Temple's bound for an excited level of H₆⁵⁺ as an uneven chain

Nuclei 1–6, each of charge 1, are fixed on the z axis at 0, 2.25, 4.5, 6, 8.25 and 10.5. An electron in ℝ³, at distances r₁, …, r₆ from them, has H = −½Δ − 1/r₁ − … − 1/r₆ in atomic units. We enclose the lowest level E of symmetry σu from a trial function's mean ⟨H⟩ and variance σ².

Bounds are rounded outwards (lower ones down, upper ones up), and gaps come from the printed numbers. Each basis's ⟨H⟩ and Eckart's numerator are rounded up, and ρ and Eckart's denominator down.

The point group D∞h makes the sites within {1,6}, {2,5} and {3,4} equivalent. The distances, which the sums use unrounded, are
site | to 1 | to 2 | to 3 | to 4 | to 5 | to 6 | others' charge/distance, summed
1 | 0 | 2.25 | 4.5 | 6 | 8.25 | 10.5 | 1.05
2 | 2.25 | 0 | 2.25 | 3.75 | 6 | 8.25 | 1.44
3 | 4.5 | 2.25 | 0 | 1.5 | 3.75 | 6 | 1.77

All trial functions below have E's symmetry. If ρ is at most the next level of that symmetry, then ⟨(H−E)(H−ρ)⟩ ≥ 0, so E ≥ ⟨H⟩ − σ²/(ρ − ⟨H⟩) once ⟨H⟩ < ρ. Birman–Schwinger with N Sturmian shells on each of the 6 sites and a bounded tail certifies these floors under the first three such levels:
N | lowest | second | third | time
2 | −3.60 | −3.54 | −3.44 | 50 ms
4 | −2.36 | −2.14 | −1.99 | 40 ms
6 | −2.11 | −1.79 | −1.56 | 50 ms
8 | −2.03 | −1.67 | −1.39 | 80 ms
12 | −2.00 | −1.61 | −1.28 | 0.2 s
20 | −1.989 | −1.594 | −1.247 | 1.4 s
So take ρ = −1.6.

As a first trial function u, add up
2e^(−0.6rᵢ²) + 2e^(−4rᵢ²) for i = 1, and its negative for i = 6;
e^(−0.12rᵢ²) + 10e^(−0.6rᵢ²) + 6e^(−4rᵢ²) for i = 2, and its negative for i = 5;
3e^(−0.12rᵢ²) + 8e^(−0.6rᵢ²) + 3e^(−4rᵢ²) for i = 3, and its negative for i = 4.
With T = −½Δ and V = T − H, normalized u has ⟨T⟩ = 0.642, ⟨V⟩ = 2.615, ‖Tu‖² = 1.262, 2⟨Tu,Vu⟩ = 5.076 and ⟨V²⟩ = 8.002. So ⟨H⟩ is in [−1.973, −1.972] and σ² = ‖Hu‖² − ⟨H⟩² ≈ 1.262 − 5.076 + 8.002 − 3.892, from unrounded integrals, is at most 0.296, which gives E ≥ −1.973 − 0.296/0.372 ≥ −2.77.

Now give each site Gaussians with exponents 0.012×2.5ʲ, j = 0–32 for s, 0–16 for p, 0–7 for d and 2–5 for f, and keep their combinations of that symmetry; the interval integrals take 40 s. Temple uses the Ritz vector, and Lehmann's bound is Temple's maximized over the basis, which grows in j or in angular momentum, whichever gives the smaller σ². The split is the percentage of σ² within 0.1 of a site, from 0.1 to 1, and beyond 1 (uncertified).
basis | size | ⟨H⟩ | σ² ≤ | split | Temple | Lehmann | its gap/(−E)
s, j≤4 | 15 | −1.937 | 0.382 | 37/54/9 | −3.08 | −2.92 | 49%
s, j≤7 | 24 | −1.981 | 0.236 | 82/16/2 | −2.61 | −2.49 | 26%
s, j≤11 | 36 | −1.982 | 0.0568 | 77/13/10 | −2.14 | −2.12 | 6.9%
s, j≤16 | 51 | −1.9829 | 0.0177 | 27/40/33 | −2.030 | −2.023 | 2.0%
sp, j≤16 | 102 | −1.9864 | 0.00586 | 79/10/11 | −2.002 | −2.001 | 0.73%
sp, j≤21 | 117 | −1.98642 | 0.00178 | 29/35/36 | −1.9911 | −1.9904 | 0.20%
spd, j≤21 | 141 | −1.98660 | 0.000484 | 94/4/2 | −1.9879 | −1.9879 | 0.065%
spd, j≤26 | 156 | −1.986606 | 8.01×10⁻⁵ | 66/21/13 | −1.98682 | −1.98678 | 0.0088%
spd, j≤32 | 174 | −1.9866061 | 3.68×10⁻⁵ | 26/46/28 | −1.986702 | −1.986667 | 0.0031%
spdf, j≤32 | 186 | −1.9866068 | 2.36×10⁻⁵ | 31/41/28 | −1.986668 | −1.986644 | 0.0019%
In the last row Temple's bound is 2.36×10⁻⁵/0.387 ≈ 6.1×10⁻⁵ under ⟨H⟩, and beats the Sturmian floor −1.989.

Raising the top exponent from 2.7×10⁶ to 2.7×10⁸ divides σ² by 6.0 and lifts Temple's bound by 0.0011, while the unrounded ⟨H⟩ moves by less than 10⁻⁹. A missing cusp costs variance in proportion to (charge × ψ)² at the site. The best ψ has |ψ| = 0.095 at {1,6}, |ψ| = 0.38 at {2,5} and |ψ| = 0.24 at {3,4}, which, counting every site, predicts shares of 4%, 69% and 27% (rounded to total 100%); within 0.1 of the sites, the row spd, j≤21 has 5%, 68% and 27%.

Leaving out some of the 186 functions moves the two unrounded bounds as follows:
left out | ⟨H⟩ rises by | Lehmann falls by
j>11 | 5.6×10⁻⁶ | 0.10
exponents up to 0.03 | 2.6×10⁻⁸ | −6.0×10⁻⁷
p | 0.00025 | 0.0052
d | 2.1×10⁻⁵ | 0.00050
f | 7.3×10⁻⁷ | 2.3×10⁻⁵
those on {1,6} | 0.0022 | 0.0016
those on {2,5} | 0.034 | 0.16
those on {3,4} | 0.017 | 0.0074

The second level's floor from N = 4, −2.14, is under E itself and can't serve as ρ. With ρ = −1.79 from N = 6, Temple's last gap would be 0.00012 in place of 6.1×10⁻⁵. Lehmann's method with two levels under ρ = −1.25 gives E ≥ −1.986626. Its floor for the second level of this symmetry, with the second Ritz value, puts that level in [−1.589754, −1.589724], which is [0.396852, 0.396902] above E. By Eckart's inequality, at most (⟨H⟩ − E)/(ρ − E) ≤ 2.0×10⁻⁵/0.386 ≤ 5.2×10⁻⁵ of the last Ritz vector's squared norm lies outside the true state. Altogether −1.986626 ≤ E ≤ −1.9866068.